Classical Heisenberg spins on the simple cubic lattice, with J₁, J₃ and J₅

The infinite simple cubic lattice consists of the integer points (x, y, z), with metric R² = x² + y² + z². Each site has a classical unit vector S in three dimensions, and H = Σ J Sᵢ·Sⱼ, counting each pair once, with couplings labelled by symmetry class.

class | R² | example | pairs per site
1 | 1 | (0,0,0) to (1,0,0) | 3
3 | 3 | (0,0,0) to (1,1,1) | 4
5 | 5 | (0,0,0) to (2,1,0) | 12

Bound the ground-state energy per site, E₀, for (J₁, J₃, J₅) = (6, −2, −1), (−5, 3, 1), (−20, −7, 6) and (2, −1, −1).

Decimal bounds are rounded outwards (lower ones down, upper ones up). The field that saturates the spins is rounded up, and gaps come from the printed bounds.

The Luttinger–Tisza method relaxes |S| = 1 on every site to ⟨|S|²⟩ = 1 on average. The energy is then a quadratic form in Fourier modes, so E₀ ≥ min λ(k), where λ is Λ = ½ Σ J e^(ik·r), summed over the separations r. Here k·r = ux + vy + wz.
Λ = J₁(cos u + cos v + cos w) + 4J₃ cos u cos v cos w + 2J₅(cos 2u cos v + cos 2u cos w + cos u cos 2v + cos u cos 2w + cos 2v cos w + cos v cos 2w)

Symmetric points of the zone give:
k₁ = (0°, 0°, 0°): 3J₁ + 4J₃ + 12J₅
k₂ = (180°, 0°, 0°): J₁ − 4J₃ + 4J₅
k₃ = (180°, 180°, 0°): 4J₃ − J₁ − 4J₅
k₄ = (180°, 180°, 180°): −3J₁ − 4J₃ − 12J₅

For (6, −2, −1), in terms of each class's mean C = ⟨Sᵢ·Sⱼ⟩, the energy per site is E = 18C₁ − 8C₃ − 12C₅ ≥ −38. A squared sum of the spins a, b, c, … of a cluster is never negative, and averaging it over the cluster's symmetry images constrains these means. Brackets give the classes of its pairs. Elaborate squares can do better than simple ones, but are listed only where they match the best bound from λ.
On the 5-site cluster a (0,0,0), b (1,0,0), c (0,1,0), d (0,0,1), e (1,1,1) [ab, ac, ad in class 1; bc, bd, be, cd, ce, de in a further class 2, with R² = 2; ae in 3], ⟨|2a + b + c + d − e|²⟩ = 8 + 12C₁ − 4C₃, so L₁ = 2 + 3C₁ − C₃ ≥ 0.
On the 5-site cluster a (0,−1,0), b (−1,0,0), c (0,0,0), d (1,0,1), e (0,1,1) [ac, bc in 1; ab, cd, ce, de in 2; ad, be in 3; ae, bd in 5], L₂ = ⟨|a + b + c − d − e|²⟩ = 5 + 4C₁ − 4C₃ − 4C₅ ≥ 0.
On a (0,−1,0), b (1,0,0), c (2,0,0), d (1,1,0), e (0,0,1) [bc, bd in 1; ab, ae, be, cd in 2; de in 3; ac, ad, ce in 5], L₃ = ⟨|b + c + d − a − e|²⟩ = 5 + 4C₁ − 2C₃ − 6C₅ ≥ 0. So E + 169/10 = (16/5)L₁ + (3/10)L₂ + (9/5)L₃ ≥ 0.
In floating point, λ = −2, 10, −10, 2 at the symmetric points. A numerical search suggests the line k = (180°, 180°, q). Along it, with t = cos q, λ = 8t² − 6t − 12, which is least at t = 3/8, where it is −105/8. The least found is −105/8, at k = (180°, 180°, 68°). A grid of N steps along each reciprocal period misses at most B(2π/N)²/8, where B sums bounds on Λ's second derivatives in those phases. With B = 102, the grids N = 8, 64, 8192 (refined only where needed, in interval arithmetic) have the least λ = −12.2426, −13.1245, −13.1250, and so prove E₀ ≥ −20.2, −13.25, −13.1251, in 0.2 s.
Coplanar spins at azimuth k·r on the site at r, with k = (180°, 180°, 68°), all at polar angle 90° (as whenever none is given), have C = (−0.5417978, 0.3746066, 0.0313155) and E ≤ −13.1249. So −13.1251 ≤ E₀ ≤ −13.1249. Relative to the size of the upper bound, the gaps were 190% (bonds), 29% (squares) and 0.0015% (Luttinger–Tisza, all from the grid and rounding). The lower bound used only ⟨|S|²⟩ = 1, so it holds for every mode. The uniform mode has eigenvalue −2, so at magnetization M, E ≥ −13.1251 + 11.1251M², and a field h ≥ 22.26, which adds −hM, saturates the spins.

For (−5, 3, 1), E = −15C₁ + 12C₃ + 12C₅ ≥ −39.
On the sites of L₁, ⟨|2a − b − c − d + e|²⟩ = 8 − 12C₁ + 4C₃, so L₄ = 2 − 3C₁ + C₃ ≥ 0.
On the sites of L₂, L₅ = ⟨|a + b − c + d + e|²⟩ = 5 − 4C₁ + 4C₃ + 4C₅ ≥ 0.
On the sites of L₃, L₆ = ⟨|a − b + c + d + e|²⟩ = 5 − 4C₁ + 2C₃ + 6C₅ ≥ 0. So E + 333/20 = (6/5)L₄ + (51/20)L₅ + (3/10)L₆ ≥ 0.
Here λ = 9, −13, 13, −9 at the symmetric points. A numerical search suggests the line k = (q, 0, 0). Along it, with t = cos q, λ = 8t² + 11t − 10, which is least at t = −11/16, where it is −441/32. The least found is −13.7813, at k = (133.4°, 0°, 0°). With B = 111, the grids N = 8, 64, 8192 have the least λ = −13.7782, −13.7782, −13.7812, and so prove E₀ ≥ −22.4, −13.92, −13.7813, in 0.2 s.
Coplanar spins with k = (133.4°, 0°, 0°) have C = (0.43764, −0.68709, 0.08570) and E ≤ −13.7812. So −13.7813 ≤ E₀ ≤ −13.7812. The gaps were 183% (bonds), 21% (squares) and 0.00073% (Luttinger–Tisza, all from the grid and rounding).

For (−20, −7, 6), E = −60C₁ − 28C₃ + 72C₅ ≥ −160.
On a (−1,−1,0), b (0,0,0), c (1,0,0), d (0,1,0) [bc, bd in 1; ab, cd in 2; ac, ad in 5], ⟨|a − b + c + d|²⟩ = 4 − 4C₁ + 4C₅, so L₇ = 1 − C₁ + C₅ ≥ 0.
On a (2,0,0), b (0,1,0), c (1,1,0), d (0,0,1), e (1,0,1) [bc, de in 1; ac, ae, bd, ce in 2; be, cd in 3; ab, ad in 5], L₈ = ⟨|a + b − c + d − e|²⟩ = 5 − 4C₁ − 4C₃ + 4C₅ ≥ 0.
On a (0,0,0), b (1,0,0), c (2,1,0), d (2,0,1), e (0,1,1) [ab in 1; ae, bc, bd, cd in 2; be in 3; ac, ad, ce, de in 5], L₉ = ⟨|a − b + c + d + e|²⟩ = 5 − 2C₁ − 2C₃ + 8C₅ ≥ 0. So E + 72 = 32L₇ + 6L₈ + 2L₉ ≥ 0.
Here λ = −16, 32, −32, 16 at the symmetric points. A numerical search suggests the line k = (q, q, q). Along it, with t = cos q, λ = 116t³ − 132t, which is least at t = 0.6159. The least found is −54.1976, at k = (52°, 52°, 52°). With B = 504, the grids N = 8, 64, 8192 have the least λ = −52.3259, −54.1458, −54.1976, and so prove E₀ ≥ −91.2, −54.76, −54.1977, in 0.4 s.
Coplanar spins with k = (52°, 52°, 52°) have C = (0.615661, 0.233360, −0.148942) and E ≤ −54.1975. So −54.1977 ≤ E₀ ≤ −54.1975. The gaps were 195% (bonds), 33% (squares) and 0.00037% (Luttinger–Tisza, all from the grid and rounding).

For (2, −1, −1), E = 6C₁ − 4C₃ − 12C₅ ≥ −22.
On the tetrahedron a (1,0,0), b (2,0,0), c (0,1,0), d (0,0,1) [ab in 1; ac, ad, cd in 2; bc, bd in 5], ⟨|a + 3b − 2c − 2d|²⟩ = 18 + 6C₁ − 24C₅, so L₁₀ = 3 + C₁ − 4C₅ ≥ 0.
On a (0,0,−1), b (0,−1,0), c (0,0,0), d (1,0,0), e (2,0,0), f (0,1,0), g (1,1,0), k (1,0,1) [ac, bc, cd, cf, de, dg, dk, fg in 1; ab, ad, af, bd, cg, ck, df, eg, ek, gk in 2; ag, bk, fk in 3; bf, ce in a further class 4, with R² = 4; ae, ak, be, bg, ef in 5], ⟨|d + e + g + k − a − b − c − f|²⟩ = 8 + 8C₁ − 6C₃ − 10C₅, so L₁₁ = 4 + 4C₁ − 3C₃ − 5C₅ ≥ 0. So E + 10 = (2/3)L₁₀ + (4/3)L₁₁ + (8/3)(1 − C₅) ≥ 0.
Here λ = −10, 2, −2, 10 at the symmetric points. The least found is −10, at k₁.
Collinear spins with k = (0°, 0°, 0°) have C = (1, 1, 1) and E = −10. So E₀ = −10. The gaps were 120% (bonds) and 0 (squares).